Moment hierarchy for the spin-1/2 Heisenberg model on the J₁–J₂ honeycomb lattice, J = (1, 0.6)

Spins 1/2 sit on the infinite J₁–J₂ honeycomb lattice. Its 2D cell has two sites (A1, A2), and A2(−1,0) is A2 shifted by (−1,0) cells. Each cell's nine bonds form two symmetry classes:
class 1, J₁ = 1: A1–A2, A1–A2(−1,0), A1–A2(0,−1) (first neighbours, making a connected net)
class 2, J₂ = 0.6: A1–A1(1,0), A1–A1(0,1), A1–A1(1,−1), A2–A2(1,0), A2–A2(0,1), A2–A2(1,−1) (second neighbours, making separate nets)
H = Σ J Sᵢ·Sⱼ counts each bond once, with ħ = 1. Bound the ground-state energy per site, e.

Bounds and proved ranges are rounded outwards (lower ends down, upper ends up). Gaps and percentages come from the printed numbers.

Let c₁, c₂ be the means of ⟨S·S⟩ over each class. Then e = 1.5 c₁ + 1.8 c₂. Squares give a first bound. Their four-spin terms cancel by S×S = iS, and an unbonded pair is given its extreme S·S.
Let S be A1's spin, and L₁ the sum over A2, A2(−1,0), A2(0,−1) and L₂ the sum over A1(1,0), A1(−1,0), A1(0,1), A1(0,−1), A1(1,−1), A1(−1,1). For U = −2.5 S − 0.5 L₁ − 0.25 L₂ + iS×(L₁ + 0.5 L₂) and V = 1.25 + S·(L₁ + 0.5 L₂),
  0 ≤ U†·U + V² = 6.25 + 8S·L₁ + 4.5 S·L₂ + L₁² + L₁·L₂ + 0.25 L₂².
On average S·L₁ = 3c₁, S·L₂ = 6c₂, L₁² = 2.25 + 6c₂, L₁·L₂ ≤ 3 + 6c₁ and L₂² ≤ 9 + 12c₂, so 30c₁ + 36c₂ ≥ −13.75.
Multiplying by 0.05 gives e ≥ −0.6875.

Any state bounds e from above. These repeat a unit along the given cell vectors, perhaps with commuting or disjoint gates on top, so that interval arithmetic can evaluate them on the infinite lattice.
optimized unit | repeated by | e ≤
14 unentangled spins | (3,−4) (1,1) | −0.2770
four spins with 18 commuting gates exp(−iθSᶻSᶻ), one a bond, in local axes | (1,0) (1,−2) | −0.4139
one 16-site cluster | (3,−2) (1,2) | −0.4157
one 16-site cluster joined by four 4-site gates | (2,0) (2,−4) | −0.4407

The matrix ⟨P†Q⟩ over any list of operators is positive semidefinite in every state. A ground state averaged over symmetries keeps its energy, so entries can be equated under translations and 12 point operations, and many vanish or coincide by spin symmetries and time reversal. Optimizing over the remaining entries, or moments, is a semidefinite program, whose dual certificate is verified in interval arithmetic. The list is centred on A1, with 1 included, and reach is the sum of an operator's sites' distances from the centre, in bonds. For example, with A1, A2, A1(1,0) as sites 0 to 2, the matrix's real part, summed over components, includes
P \ Q | S₀ | S₁ | S₂ | iS₀×S₁ | iS₀×S₂
S₀ | 3/4 | c₁ | c₂ | −c₁ | −c₂
S₁ | c₁ | 3/4 | c₁ | c₁ | 0
S₂ | c₂ | c₁ | 3/4 | 0 | c₂
iS₀×S₁ | −c₁ | c₁ | 0 | 3/8 − (1/2)c₁ | (1/2)c₁
iS₀×S₂ | −c₂ | 0 | c₂ | (1/2)c₁ | 3/8 − (1/2)c₂

rung | operators added (how many) | moments | e ≥ | relative gap to −0.4407 | uncertified c₁, c₂ | seconds
1 | Sᵢ to reach 1 (10) | 6 | −0.8313 | 89% | −0.21, −0.29 | <0.1
2 | Sᵢ to reach 3 (64) | 36 | −0.8313 | 89% | −0.21, −0.29 | <0.1
3 | Sᵢ·Sⱼ on bonds to reach 4 (102) | 190 | −0.6623 | 50% | −0.21, −0.19 | 0.1
4 | Sᵢ×Sⱼ on bonds to reach 3 (66) | 362 | −0.5238 | 19% | −0.22, −0.11 | 0.4
5 | rank-2 SᵢSⱼ on bonds to reach 3 (66) | 362 | −0.5238 | 19% | −0.22, −0.11 | 0.6
6 | products of spins two steps apart to reach 2 (126) | 897 | −0.5156 | 17% | −0.22, −0.10 | 2
7 | three-spin products to reach 2 (144) | 1172 | −0.5112 | 16% | −0.20, −0.12 | 3
8 | Sᵢ to reach 4 (109); Sᵢ·Sⱼ on bonds to reach 7 (342); Sᵢ×Sⱼ on bonds to reach 5 (177); rank-2 SᵢSⱼ on bonds to reach 7 (342); products of spins two steps apart to reach 3 (342) | 6128 | −0.5036 | 14% | −0.19, −0.12 | 120
Rank 2 is the symmetric traceless part of the tensor product, and pairs two steps apart get all three products. Three-spin products live on connected triples, as Sᵢ(Sⱼ·Sₖ) and Sᵢ·(Sⱼ×Sₖ). The levels of a triangle require 3c₂ ≥ −0.75, but rungs 1 and 2 have −0.87 and −0.87. Rung 3 has −0.57.

Starting from rung 7's −0.5112, each group of operators is either dropped or extended by one shell, and the extensions' gains were used to choose rung 8:
operators | e ≥ if dropped | next reach (how many) | moments | e ≥ if extended
Sᵢ | −0.5237 | 4 (109) | 1799 | −0.5101
Sᵢ·Sⱼ on bonds | −0.5115 | 5 (177) | 1462 | −0.5106
Sᵢ×Sⱼ on bonds | −0.5223 | 4 (102) | 1471 | −0.5100
rank-2 SᵢSⱼ on bonds | −0.5112 | 4 (102) | 1471 | −0.5112
products of spins two steps apart | −0.5180 | 3 (342) | 2166 | −0.5096
three-spin products | −0.5156 | not run | – | –
Dropping Sᵢ costs most, 0.0125 or 18% of that rung's gap. Of the extensions that were run, that of products of spins two steps apart gains most, 0.0016 or 2.3% of that rung's gap. Adding Sᵢ·Sⱼ on bonds gained 0.169 at first, but only 0.0003 of that is lost by dropping them now.

Rung 8 raises the −0.6875 worked out above to −0.5036, with a separate certificate that isn't printed. So −0.5036 ≤ e ≤ −0.4407, which is 0.1637 to 0.2266 below the unentangled state's −0.2770. Diagonalizing 20 sites with periods (4,−2) (1,2) gives an uncertified −0.4749. Minimizing and maximizing a mean under rung 7 and e ≤ −0.4407 bounds it too.
symmetry-averaged mean | rung 8, uncertified | best trial state | proved range
c₁ | −0.188 | −0.188 | −0.305 to −0.058
c₂ | −0.123 | −0.088 | −0.196 to 0.009
S·S on A1–A2(1,−1) (2 steps) | 0.129 | not run | −0.024 to 0.236
S·S on A1–A2(1,0) (2 steps) | 0.052 | not run | −0.098 to 0.135
S·S on A1–A2(2,−1) (3 steps) | −0.080 | not run | −0.217 to 0.152
S·S on A1–A2(1,1) (3 steps) | −0.114 | not run | ≥ −0.405
S·S on A1–A2(−2,−2) (4 steps) | 0.007 | not run | not run

At other values of J₂, rung 7 and a state with commuting gates, its repeating unit and angles chosen afresh for each row, give these bounds, beside the rung's uncertified means:
J₂ | e ≥ | e ≤ | relative gap | c₁ | c₂ | S·S on A1–A2(1,−1)
0 | −0.5604 | −0.5191 | 8.0% | −0.37 | 0.18 | −0.16
0.2 | −0.4708 | −0.4124 | 14% | −0.36 | 0.10 | −0.07
0.4 | −0.4543 | −0.3752 | 21% | −0.26 | −0.06 | 0.10
0.8 | −0.5943 | −0.4699 | 26% | −0.15 | −0.16 | 0.12
1 | −0.6940 | −0.5544 | 25% | −0.11 | −0.17 | 0.11
1.4 | −0.9144 | −0.7345 | 24% | −0.08 | −0.19 | 0.09